Three-index conditions on a few orbitals: HCCBO with B–O at 1.5 Å, (8e, 8o)

The model geometry is linear, with these bond lengths in Å: B–O 1.21; B–C1 1.49; C1–C2 1.21; C2–H 1.07. From there B–O is set to 1.5 Å, the pieces moving rigidly. H is the Coulomb Hamiltonian of 8 electrons in the 8 natural orbitals of a ¹A₁ CASSCF/cc-pVDZ solution, with 9 inner orbitals (7 a₁, 1 b₁, 1 b₂) kept full. This finite model is defined by its integrals in double precision, and its lower bounds say nothing about the continuum.

Orbitals (C2v labels; main atomic weights):
1 (a₁): σ(B–C1); C1 2p 38%, B 2s 23%, C1 2s 20%
2 (a₁): σ(B–O); O 2p 68%, B 2p 16%
3 (b₁), 4 (b₂): π(B–O); O 2p 79%, B 2p 20%
5 (b₁), 6 (b₂): π*(B–O); B 2p 64%, O 2p 19%, non-valence 13%
7 (a₁): σ*(B–O); B 2s 42%, O 2p 24%
8 (a₁): σ*(B–C1); B 2p 35%, C1 2s 23%, B 2s 16%

The determinant Φ with occupations |22220000⟩ lies at −175.7599 hartree. E is H's lowest singlet eigenvalue, in millihartree (mEh) from there, and −E will be called the correlation energy. On which orbitals must T1 and T2′ be imposed to mend the DQG lower bound?

Energy bounds are rounded outwards (lower ones down, upper ones up). The gaps and percentages that follow come from the printed numbers.

⟨H⟩ is linear in the one- and two-electron density matrices (the moments), so its minimum under conditions that every state obeys is a lower bound, here certified in interval arithmetic. The minimizing moments are called the optimum. With annihilators a, occupations n = a†a and their total N, ⟨B†B⟩ ≥ 0 for any linear combination B of monomials aa (D), a†a† (Q) or a†a (G). For aaa (T1) or a†aa (T2), the three-electron terms cancel in ⟨B†B + BB†⟩ ≥ 0. T2′ is ⟨B†B + CC†⟩ ≥ 0, where C is of type a†aa and B adds single annihilators to it. The moments are spin-invariant, and obey the sum rules ⟨X(N − 8)⟩ = ⟨XS_z⟩ = 0 for X = 1 or a†a.

Full CI (492 ¹A₁ functions) gives a state Ψ with the leading weights |22220000⟩ 0.913, |22111100⟩ 0.017, |21210110⟩ 0.012, |21121010⟩ 0.012, |22022000⟩ 0.012, |22200200⟩ 0.012 and occupations 1.989, 1.954, 1.937, 1.937, 0.063, 0.063, 0.048, 0.009. Ψ proves E ≤ −162.748 and is numerically exact, so a lower bound's gap to that is its own slack. DQG gives E ≥ −174.06 in 0.2 s, a gap of 11.312 mEh, or 7.0% of the correlation energy.

Restricted to k orbitals, T1 and T2′ are matrices with one row for each operator, or k(2k² − k + 1) spin-adapted rows. The DQG optimum, with (uncertified) occupations 1.985, 1.947, 1.929, 1.929, 0.071, 0.071, 0.055, 0.012, violates them by over 10⁻⁵ on 11 of the 28 pairs, 43 of the 56 triples and 70 of the 70 quadruples of orbitals. An eigenvalue is the least value of a condition's mean square over B with coefficients of norm 1. Each line below adds the conditions on one of the most violated sets to DQG, or on all sets of a size at once, as separate matrices.
orbitals | rows | lowest eigenvalue | E ≥ | DQG gap closed
{3,5} | 14 | −0.0011 | −174.05 | 0.1%
{4,6} | 14 | −0.0011 | −174.05 | 0.1%
{1,5,8} | 48 | −0.0029 | −173.91 | 1.3%
{1,6,8} | 48 | −0.0029 | −173.91 | 1.3%
{3,5,7} | 48 | −0.0025 | −174.00 | 0.5%
{1,2,7,8} | 116 | −0.0044 | −171.82 | 20%
{1,2,3,6} | 116 | −0.0041 | −173.76 | 2.7%
{1,2,4,5} | 116 | −0.0041 | −173.76 | 2.7%
{1,2,3,4} | 116 | −0.0039 | −173.66 | 3.5%
all pairs | 392 | – | −174.00 | 0.5%
all triples | 2688 | – | −173.10 | 8.5%
all quadruples | 8120 | – | −170.91 | 28%

Now grow the best of those quadruples, 1 [σ(B–C1)], 2 [σ(B–O)], 7 [σ*(B–O)] and 8 [σ*(B–C1)], by adding each time the orbital that exposes the lowest eigenvalue. The DQG optimum violates T1 on the set. Take B₁ = a₈↑a₇↑a₂↑ and B₂ = a₈↑a₇↑a₁↑ (braces are anticommutators).
rounded mean of | Ψ | DQG
{B₁†, B₁} = n₂↑n₇↑n₈↑ + (1−n₂↑)(1−n₇↑)(1−n₈↑) = 1 − n₂↑ − n₇↑ − n₈↑ + n₂↑n₇↑ + n₂↑n₈↑ + n₇↑n₈↑ | 0.0023 | 0.0006
{B₂†, B₂} = n₁↑n₇↑n₈↑ + (1−n₁↑)(1−n₇↑)(1−n₈↑) | 0.0005 | −0.0006
{B₁†, B₂} = [n₇↑n₈↑ − (1−n₇↑)(1−n₈↑)]a†₂↑a₁↑ = −(1 − n₇↑ − n₈↑)a†₂↑a₁↑ | 0.0008 | 0.0022
The last column's −0.0006 for B₂ is already impossible, and the cross term makes it worse. For B = B₁ − B₂, ⟨B†B + BB†⟩ = 0.0006 − 0.0006 − 2×0.0022 = −0.0044, against 0.0012 in Ψ.
The DQG optimum violates T2′ on the set. Take B₁ = a†₂↓a₈↓a₁↑ and B₂ = a†₁↓a₈↓a₁↑.
rounded mean of | Ψ | DQG
{B₁†, B₁} = n₁↑(1−n₂↓)n₈↓ + (1−n₁↑)n₂↓(1−n₈↓) = n₂↓ − n₁↑n₂↓ + n₁↑n₈↓ − n₂↓n₈↓ | 0.0016 | 0.0005
{B₂†, B₂} = n₁↑(1−n₁↓)n₈↓ + (1−n₁↑)n₁↓(1−n₈↓) | 0.0007 | 0.0001
{B₁†, B₂} = −[n₁↑n₈↓ − (1−n₁↑)(1−n₈↓)]a†₁↓a₂↓ = (1 − n₁↑ − n₈↓)a†₁↓a₂↓ | −0.0003 | −0.0011
In the last column the cross term's size exceeds the Cauchy–Schwarz limit √(0.0005×0.0001) = 0.0002. For B = B₁ + B₂, ⟨B†B + BB†⟩ = 0.0005 + 0.0001 − 2×0.0011 = −0.0016, against 0.0017 in Ψ. With 116 rows on {1,2,7,8} (0.3 s), E ≥ −171.82: 20% of the DQG gap is closed.

Adding orbital 3, 4, 5 or 6 would expose an eigenvalue of −0.0027, −0.0027, −0.0029 or −0.0029, so 5 [π*(B–O)] is next. The previous optimum violates T1 on the enlarged set. For B = a₈↑a₅↓a₁↑, {B†, B} = n₁↑n₅↓n₈↑ + (1−n₁↑)(1−n₅↓)(1−n₈↑) = 1 − n₁↑ − n₅↓ − n₈↑ + n₁↑n₅↓ + n₁↑n₈↑ + n₅↓n₈↑ has the mean 0.0014 in Ψ, but −0.0019 in that optimum.
The previous optimum violates T2′ on the enlarged set. Take B₁ = a†₁↓a₇↑a₅↑, B₂ = a†₇↓a₅↑a₂↑, B₃ = a†₅↓a₈↑a₂↑ and B₄ = a†₅↓a₇↑a₂↑, with {B₁†, B₃} = 0.
rounded mean of | Ψ | optimum
{B₁†, B₁} = (1−n₁↓)n₅↑n₇↑ + n₁↓(1−n₅↑)(1−n₇↑) = n₁↓ − n₁↓n₅↑ − n₁↓n₇↑ + n₅↑n₇↑ | 0.94318 | 0.94412
{B₂†, B₂} = n₂↑n₅↑(1−n₇↓) + (1−n₂↑)(1−n₅↑)n₇↓ | 0.03083 | 0.03294
{B₃†, B₃} = n₂↑(1−n₅↓)n₈↑ + (1−n₂↑)n₅↓(1−n₈↑) | 0.01003 | 0.01028
{B₄†, B₄} = n₂↑(1−n₅↓)n₇↑ + (1−n₂↑)n₅↓(1−n₇↑) | 0.00307 | 0.00181
{B₁†, B₂} = −[n₅↑ + (1−n₅↑)]a†₇↑a†₇↓a₂↑a₁↓ = −a†₇↑a†₇↓a₂↑a₁↓ | −0.00076 | 0.00499
{B₁†, B₄} = [n₇↑ + (1−n₇↑)]a†₅↑a†₅↓a₂↑a₁↓ = a†₅↑a†₅↓a₂↑a₁↓ | 0.00736 | 0.01973
{B₂†, B₃} = [n₂↑ + (1−n₂↑)]a†₅↑a†₅↓a₈↑a₇↓ = a†₅↑a†₅↓a₈↑a₇↓ | 0.00007 | 0.00037
{B₂†, B₄} = −[n₂↑ + (1−n₂↑)]a†₅↑a†₅↓a₇↓a₇↑ = −a†₅↑a†₅↓a₇↓a₇↑ | −0.00421 | −0.00631
{B₃†, B₄} = [n₂↑(1−n₅↓) − (1−n₂↑)n₅↓]a†₈↑a₇↑ = (n₂↑ − n₅↓)a†₈↑a₇↑ | 0.00229 | 0.00160
For B = B₁ − 7B₂ + 6B₃ − 35B₄, the last column gives ⟨B†B + BB†⟩ = 0.94412 + 49×0.03294 + 36×0.01028 + 1225×0.00181 − 14×0.00499 − 70×0.01973 − 84×0.00037 − 490×0.00631 − 420×0.00160 = −0.10043, against 3.04054 in Ψ. With 230 rows on {1,2,5,7,8} (0.4 s), E ≥ −171.47: 23% of the DQG gap is closed.

Adding orbital 3, 4 or 6 would expose an eigenvalue of −0.0041, −0.0033 or −0.0037, so 3 [π(B–O)] is next. The previous optimum violates T1 on the enlarged set. For B = a₅↑a₃↓a₃↑, {B†, B} = n₃↑n₃↓n₅↑ + (1−n₃↑)(1−n₃↓)(1−n₅↑) = 1 − n₃↑ − n₃↓ − n₅↑ + n₃↑n₃↓ + n₃↑n₅↑ + n₃↓n₅↑ has the mean 0.0012 in Ψ, but −0.0007 in that optimum.
The previous optimum violates T2′ on the enlarged set. Take B₁ = a†₃↑a₈↑a₁↑ and B₂ = a†₃↓a₈↑a₁↓.
rounded mean of | Ψ | optimum
{B₁†, B₁} = n₁↑(1−n₃↑)n₈↑ + (1−n₁↑)n₃↑(1−n₈↑) = n₃↑ − n₁↑n₃↑ + n₁↑n₈↑ − n₃↑n₈↑ | 0.0015 | 0.0005
{B₂†, B₂} = n₁↓(1−n₃↓)n₈↑ + (1−n₁↓)n₃↓(1−n₈↑) | 0.0015 | 0.0000
{B₁†, B₂} = −[n₈↑ + (1−n₈↑)]a†₁↑a†₃↓a₃↑a₁↓ = −a†₁↑a†₃↓a₃↑a₁↓ | 0.0001 | −0.0009
In the last column B₂ has a mean square of about zero, which by Cauchy–Schwarz leaves no room for such a cross term. For B = B₁ + B₂, ⟨B†B + BB†⟩ = 0.0005 + 0.0000 − 2×0.0009 = −0.0013, against 0.0032 in Ψ. With 402 rows on {1,2,3,5,7,8} (0.8 s), E ≥ −170.28: 33% of the DQG gap is closed.

Adding orbital 4 or 6 would expose an eigenvalue of −0.0030 or −0.0031, so 6 [π*(B–O)] is next. With 644 rows on {1,2,3,5,6,7,8} (1.1 s), E ≥ −169.31: 42% of the DQG gap is closed.

Orbital 4 [π(B–O)] comes last. With 968 rows on {1,2,3,4,5,6,7,8} (2.2 s), E ≥ −164.000: 89% of the DQG gap is closed, and 1.252 mEh (0.77% of the correlation energy) is left.

Leaving one orbital out loses part of the full gain, from DQG to T1 and T2′ on all orbitals:
orbital | occupation in Ψ | E ≥ | share of the full gain lost
1 [σ(B–C1)] | 1.989 | −169.65 | 56%
2 [σ(B–O)] | 1.954 | −171.45 | 74%
3 [π(B–O)] | 1.937 | −169.31 | 53%
4 [π(B–O)] | 1.937 | −169.31 | 53%
5 [π*(B–O)] | 0.063 | −169.27 | 52%
6 [π*(B–O)] | 0.063 | −169.27 | 52%
7 [σ*(B–O)] | 0.048 | −171.26 | 72%
8 [σ*(B–C1)] | 0.009 | −167.69 | 37%